An SU(N) antiferromagnet on a graph of seven sites and twelve bonds

Each site has one of N colours A, B, …, and Pᵢⱼ swaps two sites. Enclose the lowest eigenvalue E₀ of
  (a) H = P₁₂ + 4P₁₃ + P₁₄ + 4P₂₄ + P₂₅ + 4P₃₄ + 4P₃₆ + 3P₃₇ + P₄₅ + 4P₄₆ + P₅₇ + 3P₆₇, with N = 3
  (b) H = 3P₁₂ + 3P₁₃ + P₁₄ + 3P₂₄ + 3P₂₅ + 3P₃₄ + 2P₃₆ + 2P₃₇ + 3P₄₅ + 3P₄₆ + 2P₅₇ + 2P₆₇, with N = 4
  (c) H = P₁₂ + 4P₁₃ + P₁₄ + 3P₂₄ + P₂₅ + 4P₃₄ + 4P₃₆ + 3P₃₇ + 3P₄₅ + 4P₄₆ + 3P₅₇ + 3P₆₇, with N = 3

Bounds are rounded outwards (lower ones down, upper ones up). Percentages come from the rounded numbers as printed.

(a) Each swap is ±1, so E₀ ≥ −31. A group of sites is classified by Young diagrams of at most N rows, written by their row lengths. The sum of the swaps of a new site with the group equals the content of the new box, its column minus its row (Jucys and Murphy). Too few colours forbid the lowest contents. The swaps of two new sites with a group add up to their two contents minus their own swap, which must be 1 if their boxes share a row and −1 if they share a column. Split H into the left sides of
  P₁₂ + P₁₃ + P₂₄ + P₃₄ ≥ −2: adding 1 and 4 to {2, 3} gives at least 1 − 2 − 1 from (1, 1), −1 + 0 − 1 from (2)
  P₁₃ + P₁₄ + P₃₆ + P₄₆ ≥ −2: adding 1 and 6 to {3, 4} gives at least 1 − 2 − 1 from (1, 1), −1 + 0 − 1 from (2)
  P₃₄ + P₃₇ + P₄₆ + P₆₇ ≥ −2: adding 3 and 6 to {4, 7} gives at least 1 − 2 − 1 from (1, 1), −1 + 0 − 1 from (2)
  2(P₁₃ + P₃₄ + P₃₆ + P₃₇) ≥ −4: site 3's box has content at least 1 − N = −2
  P₄₅ + P₄₆ + P₅₇ + P₆₇ ≥ −2: adding 4 and 7 to {5, 6} gives at least 1 − 2 − 1 from (1, 1), −1 + 0 − 1 from (2)
  P₃₆ + P₄₆ + P₆₇ ≥ −2: site 6's box has content at least −2
  3P₂₄ + P₂₅ ≥ −4
The shared terms add up: 3 + 1 = 4 for P₂₄; 1 + 1 + 2 = 4 for P₁₃, P₃₄; 1 + 2 + 1 = 4 for P₃₆; 1 + 1 + 1 + 1 = 4 for P₄₆; 1 + 2 = 3 for P₃₇; 1 + 1 + 1 = 3 for P₆₇. So E₀ ≥ −18.

For an upper bound, take the antisymmetric states of colours ABC on sites 1, 2 and 4; ABC on sites 3, 6 and 7; A on site 5. A swap is −1 within a group, and between groups its mean is the chance that the two colours agree. So ⟨H⟩ = −1 + 4·(1/3) − 1 + 4·(−1) + 1/3 + 4·(1/3) + 4·(−1) + 3·(−1) + 1/3 + 4·(1/3) + 1/3 + 3·(−1) = −11.

Hence −18 ≤ E₀ ≤ −11, a gap of 33% of the trial energy's depth below the spectrum's mean (at 31/3). Numerically (uncertified) E₀ ≈ −15.0740, so the upper bound has 58% of the slack.

(b) Each swap is ±1, so E₀ ≥ −30. Split H into the left sides of
  2(P₃₄ + P₄₅ + P₄₆ + P₃₇ + P₅₇ + P₆₇) ≥ −8: adding 4 and 7 to {3, 5, 6} gives at least 1 − 3 − 1 from (1, 1, 1), −2 − 3 + 1 from (2, 1), −1 + 0 − 1 from (3)
  P₁₄ + P₂₄ + P₃₄ + P₄₅ + P₄₆ ≥ −3: site 4's box has content at least −3
  3P₁₂ + 3P₁₃ + 2P₂₄ + 3P₂₅ + 2P₃₆ ≥ −13
Here 2 + 1 = 3 for P₂₄, P₃₄, P₄₅, P₄₆. So E₀ ≥ −24.

For an upper bound, take the antisymmetric states of colours ABCD on sites 1, 2, 4 and 5; ABC on sites 3, 6 and 7. So ⟨H⟩ = 3·(−1) + 3·(1/4) − 1 + 3·(−1) + 3·(−1) + 3·(1/4) + 2·(−1) + 2·(−1) + 3·(−1) + 3·(1/4) + 2·(1/4) + 2·(−1) = −65/4 = −16.25.

Hence −24 ≤ E₀ ≤ −16.25, a gap of 33% of the trial energy's depth below the spectrum's mean (at 15/2).

(c) Each swap is ±1, so E₀ ≥ −34. Split H into the left sides of
  (1/2)(P₁₂ + P₁₃ + P₂₄ + P₃₄) ≥ −1: adding 1 and 4 to {2, 3} gives at least 1 − 2 − 1 from (1, 1), −1 + 0 − 1 from (2)
  (1/2)(P₁₃ + P₁₄ + P₃₆ + P₄₆) ≥ −1: adding 1 and 6 to {3, 4} gives at least 1 − 2 − 1 from (1, 1), −1 + 0 − 1 from (2)
  (1/2)(P₁₂ + P₂₄ + P₂₅) ≥ −1: site 2's box has content at least −2
  3(P₁₃ + P₃₄ + P₃₆ + P₃₇) ≥ −6: site 3's box has content at least −2
  (5/2)(P₄₅ + P₄₆ + P₅₇ + P₆₇) ≥ −5: adding 4 and 7 to {5, 6} gives at least 1 − 2 − 1 from (1, 1), −1 + 0 − 1 from (2)
  (1/2)(P₁₄ + P₂₄ + P₃₄ + P₄₆) ≥ −1: site 4's box has content at least −2
  (1/2)(P₂₅ + P₄₅ + P₅₇) ≥ −1: site 5's box has content at least −2
  (1/2)(P₃₆ + P₄₆ + P₆₇) ≥ −1: site 6's box has content at least −2
  (3/2)P₂₄ ≥ −3/2
Here 3/2 + 1/2 + 1/2 + 1/2 = 3 for P₂₄; 1/2 + 1/2 = 1 for P₁₂, P₁₄, P₂₅; 1/2 + 1/2 + 3 = 4 for P₁₃; 1/2 + 3 + 1/2 = 4 for P₃₄, P₃₆; 1/2 + 5/2 + 1/2 + 1/2 = 4 for P₄₆; 5/2 + 1/2 = 3 for P₄₅, P₅₇, P₆₇. So E₀ ≥ −37/2 = −18.5.

For an upper bound, take the antisymmetric states of colours A on site 1; ABC on sites 2, 4 and 5; ABC on sites 3, 6 and 7. So ⟨H⟩ = 1/3 + 4·(1/3) + 1/3 + 3·(−1) − 1 + 4·(1/3) + 4·(−1) + 3·(−1) + 3·(−1) + 4·(1/3) + 3·(1/3) + 3·(−1) = −34/3 ≤ −11.3333.

Hence −18.5 ≤ E₀ ≤ −11.3333, a gap of 32% of the trial energy's depth below the spectrum's mean (at 34/3). Numerically E₀ ≈ −16.2570, so the upper bound has 69% of the slack.